Order of two Bloch levels at k = (1, 0) in a centred rectangular lattice with plane group cm

A particle in the infinite continuum has H = −∇² + V, with

V = −3 C₁ + 1.5 C₂
C₁ = cos x cos y
C₂ = cos 3x sin y

The coordinates are the phases bᵢ·r of the conventional cell's reciprocal basis, so ∇² = ∂x² + 2∂y², with energies in units of ħ²b₁²/2m. Reciprocal vectors G = (h, j) have integer entries with h + j even, and |G|² = h² + 2j².

At Bloch vector k = (1, 0), sector A is odd under (x, y) → (−x, y). Sector B is even under (−x, y). Bound their lowest levels, E_A and E_B, and Δ = E_B − E_A.

Bounds are rounded outwards (lower ones down, upper ones up). Percentages, and bounds on Δ for this V, come from the printed numbers.

Term by term V ≥ −(3×1 + 1.5×1) = −4.5, and subdividing the cell proves V ≥ v = −3.36.

Sector A has symmetrized waves of kinetic energy 1, 6, 6, …, of which nine are needed.

function | kinetic energy t | mean square
f₁ = sin x | 1 | 1/2
f₂ = sin 2x sin y | 6 | 1/4
f₃ = sin 2x cos y | 6 | 1/4
f₄ = sin 3x | 9 | 1/2
f₅ = sin x sin 2y | 9 | 1/4
f₆ = sin x cos 2y | 9 | 1/4
f₇ = sin 3x cos 2y | 17 | 1/4
f₈ = sin 4x sin y | 18 | 1/4
f₉ = sin 5x sin 2y | 33 | 1/4

C₁f₁ = (1/2) f₃
C₂f₁ = −(1/2) f₂ + (1/2) f₈
Vf₁ = −0.75 f₂ − 1.5 f₃ + 0.75 f₈
C₁f₃ = (1/4) f₁ + (1/4) f₄ + (1/4) f₆ + (1/4) f₇
C₂f₃ = −(1/4) f₅ + (1/4) f₉
Vf₃ = −0.75 f₁ − 0.75 f₄ − 0.375 f₅ − 0.75 f₆ − 0.75 f₇ + 0.375 f₉

So f₁ has energy θ = 1, and squared couplings (after normalization) w₂ = 0.75²/2 = 0.28125, w₃ = 1.5²/2 = 1.125 and w₈ = 0.75²/2 = 0.28125. Orthogonal to f₁ and f₃, H ≥ t + v ≥ 6 − 3.36 = 2.64. So E = 0.614 is a lower bound if the Schur complement of H − E on f₁ and f₃ is nonnegative. Each other function lowers that by at most the product of its couplings over t + v − E, which leaves 1/2 × [[a, b], [b, c]], with
a = 0.386 − 0.28125/2.026 − 0.28125/14.026 ≥ 0.2271
c = 2.693 − 0.9140625/5.026 − 0.28125/13.026 − 0.0703125/29.026 ≥ 2.4871
b = −0.75
As a > 0 and ac ≥ b², E_A ≥ 0.614. From above, f₁ + u f₃ has energy (1 − 1.5 u + 3 u²)/(1 + 0.5 u²), and u = 0.29 gives E_A ≤ 0.785.

Sector B starts at t = 1, 2, 2, …, of which seven are needed.

function | t | mean square
g₁ = cos x | 1 | 1/2
g₂ = cos y | 2 | 1/2
g₃ = cos 2x cos y | 6 | 1/4
g₄ = cos 2x sin y | 6 | 1/4
g₅ = cos x cos 2y | 9 | 1/4
g₆ = cos 3x sin 2y | 17 | 1/4
g₇ = cos 4x sin y | 18 | 1/4

C₁g₁ = (1/2) g₂ + (1/2) g₃
C₂g₁ = (1/2) g₄ + (1/2) g₇
Vg₁ = −1.5 g₂ − 1.5 g₃ + 0.75 g₄ + 0.75 g₇
C₁g₂ = (1/2) g₁ + (1/2) g₅
C₂g₂ = (1/2) g₆
Vg₂ = −1.5 g₁ − 1.5 g₅ + 0.75 g₆

Here θ = 1, and w₂ = 1.5² = 2.25, w₃ = 1.5²/2 = 1.125, w₄ = 0.75²/2 = 0.28125 and w₇ = 0.75²/2 = 0.28125. Keeping g₁ and g₂, with E = −1.37 below 2 − 3.36:
a = 2.37 − 1.40625/4.01 − 0.28125/16.01 ≥ 2.001
c = 3.37 − 1.125/7.01 − 0.28125/15.01 ≥ 3.19
b = −1.5
As a > 0 and ac ≥ b², E_B ≥ −1.37. From above, g₁ + u g₂ has energy (1 − 3 u + 2 u²)/(1 + u²), and u = 0.72 gives E_B ≤ −0.08.

So far −2.155 ≤ Δ ≤ −0.694, which already puts B lower. Now let P project on a sector's n functions of least kinetic energy, listed above or not. Ritz's upper bound ignores the rest. Schur's lower bound keeps the couplings to them, but lowers V to −3.36 among them. Aronszajn's lowers W = V + 3.36 ≥ 0 to WP(PWP)⁻¹PW, and also bounds the second level, which Temple's inequality needs.

sector | n | Ritz (upper) | Schur | Aronszajn | Temple | (upper − best lower)/splitting | time
A | 1 | 1.00 | 0.36 | 0.44 | −0.03 | 55% | 5 ms
A | 3 | 0.734 | 0.694 | 0.697 | 0.640 | 3.7% | 3 ms
A | 8 | 0.722 | 0.702 | 0.702 | 0.665 | 2.0% | 3 ms
A | 19 | 0.706061 | 0.706046 | 0.706046 | 0.705940 | 0.0015% | 5 ms
B | 1 | 1.00 | −2.16 | −1.58 | no bound | 255% | 4 ms
B | 3 | −0.08 | −0.47 | −0.41 | −1.03 | 33% | 4 ms
B | 8 | −0.286 | −0.308 | −0.307 | −0.439 | 2.1% | 5 ms
B | 21 | −0.304034 | −0.304111 | −0.304110 | −0.305261 | 0.0075% | 3 ms
B | 49 | −0.30410389 | −0.30410392 | −0.30410392 | −0.30410439 | 3.0×10⁻⁶% | 7 ms

Hence −1.01016492 ≤ Δ ≤ −1.01014989, and B is lower. Among all the levels at this k (uncertified), E_A is band 2 and E_B is band 1.

First-order perturbation theory gives Δ = 0, missing the splitting. Second order gives 1 − 1.40625/5 − 0.28125/17 ≈ 0.7022 for A, which is provably too low, by about 0.38% of |Δ|. For B it gives 1 − 2.25/1 − 1.40625/5 − 0.28125/17 ≈ −1.5478, which is provably too low, by about 123% of |Δ|.

With λV in place of V, the two unrounded second-order sums predict Δ ≈ −2.25 λ².

λ | predicted | certified Δ
−1 | −2.25 | [−1.02, −1.01]
0.25 | −0.141 | [−0.124, −0.123]
0.5 | −0.563 | [−0.391, −0.390]
1 | −2.25 | [−1.02, −1.01]
2 | −9.00 | [−2.16, −2.15]
4 | −36.0 | [−3.91, −3.90]